Building a superpotential for a charge with two screening lengths in four dimensions, one function at a time

In the continuum in four dimensions, H = −½∇² + V(r) in atomic units, with V(r) = −(30e^(−r) + 2e^(−4r))/r. Bound the lowest level E with ℓ = 0 and with ℓ = 2 by factorizing H. Errors are relative to the binding energy.

Bounds are rounded outwards (lower ones down, upper ones up). Errors come from the printed numbers, unless stated otherwise.

For ℓ = 0 and any φ(r), let A = d/dr − 3/(2r) + φ. On reduced radial functions H = ½A†A + L, where L = V + ½(φ′ + 3φ/r − φ²), so E ≥ inf L (Barta), as A†A ≥ 0. If the solution of Au = 0 has a finite norm and energy, it gives the upper bound ⟨L⟩. Maximizing inf L is a convex problem. Of 27 candidate terms, each step adds the one that does best and can be rounded and proved in interval arithmetic, with near ties going to the shorter formula. A few of the others, picked by rank, are compared with it, using unrounded and uncertified optima. The tables give each step's bounds, L at a few radii, and the time to round and prove the lower bound. Errors are measured from the middle of the node count's interval.

1. Alone, a constant leaves an error of 19%. Using 1/(0.2 + r) instead would make it 1.1 times as large, and using e^(−5r) instead would make it 1.5 times as large. With φ = 21.4, L = 32.1/r − 228.98 − 30e^(−r)/r − 2e^(−4r)/r ≥ −229, tightest at r = ∞. Here u = r^(3/2) exp(−21.4r).
2. Adding 1/(0.2 + r) removes 94% of the error. That gain would be 97% as large with e^(−5r), 73% with 1/r and under 1% with r e^(−25r²). With φ = 19.7 + 0.42/(0.2 + r), L = 29.55/r − 194.045 + 0.63/(r(0.2 + r)) − 8.274/(0.2 + r) − 0.2982/(0.2 + r)² − 30e^(−r)/r − 2e^(−4r)/r ≥ −194.6, tightest at r ≈ 0.065. Here u = r^(3/2) (0.2 + r)^(−0.42) exp(−19.7r).
3. Adding r/(0.04 + r²) removes 94% of the error. That gain would be 99% as large with r e^(−5r), 87% with r/√(0.01 + r²) and under 1% with 1/r. With φ = 19.6 + 0.357/(0.2 + r) + 0.206r/(0.04 + r²), L = 29.4/r − 192.08 + 0.5355/(r(0.2 + r)) − 6.9972/(0.2 + r) + 0.412/(0.04 + r²) − 4.0376r/(0.04 + r²) − 0.2422245/(0.2 + r)² − 0.073542r/((0.2 + r)(0.04 + r²)) − 30e^(−r)/r − 0.227218r²/(0.04 + r²)² − 2e^(−4r)/r ≥ −192.36, tightest at r ≈ 0.038 and 0.12.
4. Adding r e^(−25r²) removes 63% of the error. That gain would be 24% as large with r/(0.0025 + r²). With φ = 19.6 + 0.358/(0.2 + r) + 0.346r/(0.04 + r²) − 3.49r e^(−25r²), φ′ = −8.95/(1 + 5r)² − 8.65(1 + 5r)(5r − 1)/(1 + 25r²)² + 3.49(50r² − 1)e^(−25r²) and L ≥ −192.267, tightest at r ≈ 0.043 and 0.12.
5. Adding r/(0.0025 + r²) removes 59% of the error. That gain would be 87% as large with r e^(−400r²). With φ = 19.607 + 0.347/(0.2 + r) + 0.35r/(0.04 + r²) − 3.61r e^(−25r²) + 0.00317r/(0.0025 + r²), φ′ = −8.675/(1 + 5r)² − 8.75(1 + 5r)(5r − 1)/(1 + 25r²)² + 3.61(50r² − 1)e^(−25r²) − 1.268(1 + 20r)(20r − 1)/(1 + 400r²)² and L ≥ −192.234, tightest at r ≈ 0.037, 0.099 and 0.29.

A validated node count gives −192.211349 < E < −192.211348.
step | lower | error | upper | error | L(0.02) | L(0.048) | L(0.087) | L(0.14) | L(0.3) | time
1 | −229 | 19% | −192.193 | 0.0095% | −187 | −190 | −192 | −194 | −198 | 20 ms
2 | −194.6 | 1.2% | −192.195 | 0.0085% | −179.7 | −193.8 | −193.9 | −191.1 | −185.2 | 60 ms
3 | −192.36 | 0.077% | −192.21075 | 0.00031% | −191.82 | −192.32 | −192.30 | −192.29 | −189.26 | 0.1 s
4 | −192.267 | 0.029% | −192.211329 | 0.000010% | −191.567 | −192.260 | −192.237 | −192.252 | −192.240 | 0.2 s
5 | −192.234 | 0.012% | −192.2113421 | 3.3×10⁻⁶% | −192.224 | −192.230 | −192.230 | −192.185 | −192.229 | 0.4 s

Refitting without one term multiplies the final unrounded error by 33 (a constant), 1600 (1/(0.2 + r)), 12 (r/(0.04 + r²)), 5.5 (r e^(−25r²)) and 2.5 (r/(0.0025 + r²)).

For ℓ = 2, L = V + ½(φ′ + 7φ/r − φ²).

1. Alone, 1/(2 + r) leaves an error of 6.9%. Using e^(−0.5r) instead would make it 1.4 times as large, and using 1/√r instead would make it 5.1 times as large. With φ = 20/(2 + r), L = 70/(r(2 + r)) − 210/(2 + r)² − 30e^(−r)/r − 2e^(−4r)/r ≥ −14.83, tightest at r ≈ 0.40. Here u = r^(7/2) (2 + r)⁻²⁰.
2. Adding r/(4 + r²) removes 99% of the error. That gain would be 99.7% as large with r e^(−0.25r²). With φ = 18.38/(2 + r) + 7.2r/(4 + r²), L = 64.33/(r(2 + r)) + 28.8/(4 + r²) − 178.1022/(2 + r)² − 132.336r/((2 + r)(4 + r²)) − 30e^(−r)/r − 33.12r²/(4 + r²)² − 2e^(−4r)/r ≥ −13.884, tightest at r ≈ 0.32 and 0.71. Here u = r^(7/2) (4 + r²)^(−3.6) (2 + r)^(−18.38).
3. Adding a constant removes 71% of the error. That gain would be 68% as large with r e^(−25r²). With φ = 13.4/(2 + r) + 3.35r/(4 + r²) + 2.4435, L = 8.55225/r − 2.985346125 + 46.9/(r(2 + r)) − 32.7429/(2 + r) + 13.4/(4 + r²) − 8.185725r/(4 + r²) − 96.48/(2 + r)² − 44.89r/((2 + r)(4 + r²)) − 30e^(−r)/r − 8.96125r²/(4 + r²)² − 2e^(−4r)/r ≥ −13.875, tightest at r ≈ 0.27 and 0.57.

A validated node count gives −13.8713279 < E < −13.8713277.
step | lower | error | upper | error | L(0.2) | L(0.31) | L(0.47) | L(0.68) | L(1) | time
1 | −14.83 | 6.9% | −13.792 | 0.57% | −11.60 | −14.45 | −14.67 | −13.37 | −11.07 | 20 ms
2 | −13.884 | 0.091% | −13.871271 | 0.00041% | −13.827 | −13.883 | −13.875 | −13.882 | −13.806 | 80 ms
3 | −13.875 | 0.026% | −13.871305 | 0.00016% | −13.8736 | −13.8747 | −13.8744 | −13.8731 | −13.8153 | 0.2 s

At step 3 the dual optimum (uncertified), the lowest-energy distribution that these terms can't rule out, puts probabilities 0.264 and 0.736 at r ≈ 0.248 and 0.572. Its ⟨r⟩ ≈ 0.486 and ⟨V⟩ ≈ −47.8 compare with the true 0.492 and −47.8.

These factorizations alone put the excitation energy between 178.336 and 178.363.